Gap of a valence-bond solid of spins 3/2, 1 and 2

An infinite chain repeats the sites A, B, C, D, of spins 3/2, 1, 3/2, 2. H = Σhᵢ has P(5/2) on AB, P(5/2) on BC, P(5/2) + 3P(7/2) on CD and P(5/2) + 3P(7/2) on DA, where P(J) projects two neighbours on total spin J. Bound the bulk gap Δ.

All bounds are rounded outwards (lower ones down, upper ones up). The percentage width comes from the printed bounds, as does the percentage after “at least”, which is rounded down.

The ground state Ω has n = 1, 1, 2, 2 spin-½ singlets on AB, BC, CD, DA, which caps J at 3/2, 3/2, 3/2, 3/2, and is unique by the AKLT argument. With x = Sᵢ·Sᵢ₊₁:
AB, BC: J = 1/2, 3/2, 5/2 has x = −5/2, −1, 3/2, so h = (2x + 5)(x + 1)/20
CD, DA: J = 1/2, 3/2, 5/2, 7/2 has x = −9/2, −3, −1/2, 3, so h = −(2x + 9)(x + 3)(x − 10)/210

Upper bounds. The single mode ΣuᵢSᵢᶻΩ is orthogonal to Ω. Sᵢᶻ raises a bond's total spin J by at most 1, so the bond costs K|uᵢ − uᵢ₊₁|², with K the product of the top J's probability, the mean squared matrix element and the first penalty. Correlations are ⟨SᵢᶻSⱼᶻ⟩ = (Sᵢ+1)(Sⱼ+1)/3 times −n/(n+2) for each bond between.
bond | J: probability | squared element | K | −n/(n+2)
AB | 1/2: 4/9, 3/2: 5/9 | 3/2 → 5/2: 3/10 | 1/6 | −1/3
BC | 1/2: 4/9, 3/2: 5/9 | 3/2 → 5/2: 3/10 | 1/6 | −1/3
CD | 1/2: 1/2, 3/2: 1/2 | 3/2 → 5/2: 7/10 | 7/20 | −1/2
DA | 1/2: 1/2, 3/2: 1/2 | 3/2 → 5/2: 7/10 | 7/20 | −1/2
For uᵢ = (−1)ⁱ a cell has energy 62/15 and squared norm 120/7, so Δ ≤ 217/900. Optimizing a plane wave that alters Ω's matrix-product tensors on 1, 2, 3, 4 sites (15, 51, 180, 704 parameters, 2 s) gives Δ ≤ 0.241, 0.2141, 0.2131, 0.21296 at a phase per cell of 0. On 3 sites, waves with Sᶻ = 0, 1, 2 give 0.2131, 0.2131, 0.543.

On three sites the penalized spins of the two bonds overlap by 6j symbols. The lowest sectors of h₁ + h₂ with several states in which both bonds can be penalized:
sites | total spin | bond spins | overlaps | least nonzero level
ABC | 1 | 5/2 × 5/2 | [[1/10]] | 9/10
ABC | 2 | 5/2 × 5/2 | [[3/10]] | 7/10
ABC | 3 | 5/2 × 5/2 | [[3/5]] | 2/5
BCD | 3/2 | 5/2 × 5/2 | [[3/10]] | 7/10
BCD | 5/2 | 5/2 × 5/2,7/2 | [[6√14/35,1/√35]] | 175E³ − 875E² + 1138E − 294 = 0, E = 0.3422
BCD | 7/2 | 5/2 × 5/2,7/2 | [[3√105/35,2√70/35]] | 35E² − 175E + 194 = 0, E = 1.659
CDA | 1 | 5/2 × 5/2 | [[3/10]] | 7/10
CDA | 2 | 5/2,7/2 × 5/2,7/2 | [[47/70,4√3/35], [4√3/35,1/35]] | (350E² − 1135E + 294)(350E² − 1665E + 1764) = 0, E = 0.2839
CDA | 3 | 5/2,7/2 × 5/2,7/2 | [[23/35,6√10/35], [6√10/35,1/7]] | (35E − 102)(35E² − 178E + 168) = 0, E = (89 − √2041)/35
DAB has the same least levels as BCD.
Over all sectors, listed or not, the nonzero levels are at least 2/5 on ABC; 0.3422 on BCD and DAB; 0.2838 on CDA. As H² ≥ Σ(hᵢ + hᵢ₊₁)² − Σhᵢ², and h² is at most its largest weight times h, H² ≥ γH holds with γ, set by CD, equal to 0.3422 + 0.2838 − 3, which is not positive.

Lower bounds. Let εₘ be the least nonzero level of m consecutive terms with open ends. Terms more than 1 apart commute, so their products are ≥ 0, and ‖h‖ ≤ 3. Squaring the block and adding its translates, as Knabe did, then gives Δ ≥ (mεₘ − 3)/(m − 1), which no length below makes positive. More flexibly, a semidefinite program makes Σᵢⱼhᵢhⱼ/(m − |i − j|) − γΣhᵢ/m + Y⊗1 − 1⊗Y ≥ 0 on the block, where Y acts on the excited states of m − 1 terms, within each total spin. Over all translates Y cancels and only distant products are missing, so H² ≥ γH and Δ ≥ γ.
m | largest matrix | εₘ ≥ | its total spin and sites | unknowns in Y | γ | seconds
2 | 4 | 0.2838 | 2, CDA | 6 | fails (≈ −0.34) | 0.04
3 | 10 | 0.2685 | 2, BCDA | 61 | 0.132 | 0.2
4 | 36 | 0.2425 | 2, BCDAB | 616 | 0.2089 | 0.7
5 | 128 | 0.2449 | 1/2, ABCDAB | 7183 | 0.21195 | 61
6 | 451 | 0.2395 | 2, CDABCDA | – | not run | 1

What mattered at m = 4. Each version of that inequality is limited by a worst block state (uncertified), whose products at distance 0, 1, … add up to about the best γ, in units of its energy. With Y = 0 it has 14, 36, 36, 14% of its energy on successive terms, whereas Y forces equal shares, on average over where the block starts.
version | % of its energy in the leading parts of h | products by distance | γ
Y = 0 | CD(5/2): 36, DA(5/2): 36, AB(5/2): 14, BC(5/2): 14, the rest: <1 | 1.0144, −1.1043, 0.1283, 0.0011 | 0.0394
no products beyond distance 1 | CD(5/2): 30.1, DA(5/2): 30.1, AB(5/2): 19.3, BC(5/2): 19.3, the rest: 1.2 | 1.025, −1.038 | none
full | CD(5/2): 32, DA(5/2): 32, AB(5/2): 18, BC(5/2): 18, the rest: <1 | 1.013, −0.907, 0.102, 0.002 | 0.2089

So 0.21195 ≤ Δ ≤ 0.21296, a width of 0.47% of the upper bound. The bound from the best explicit u above is too high by at least 13%.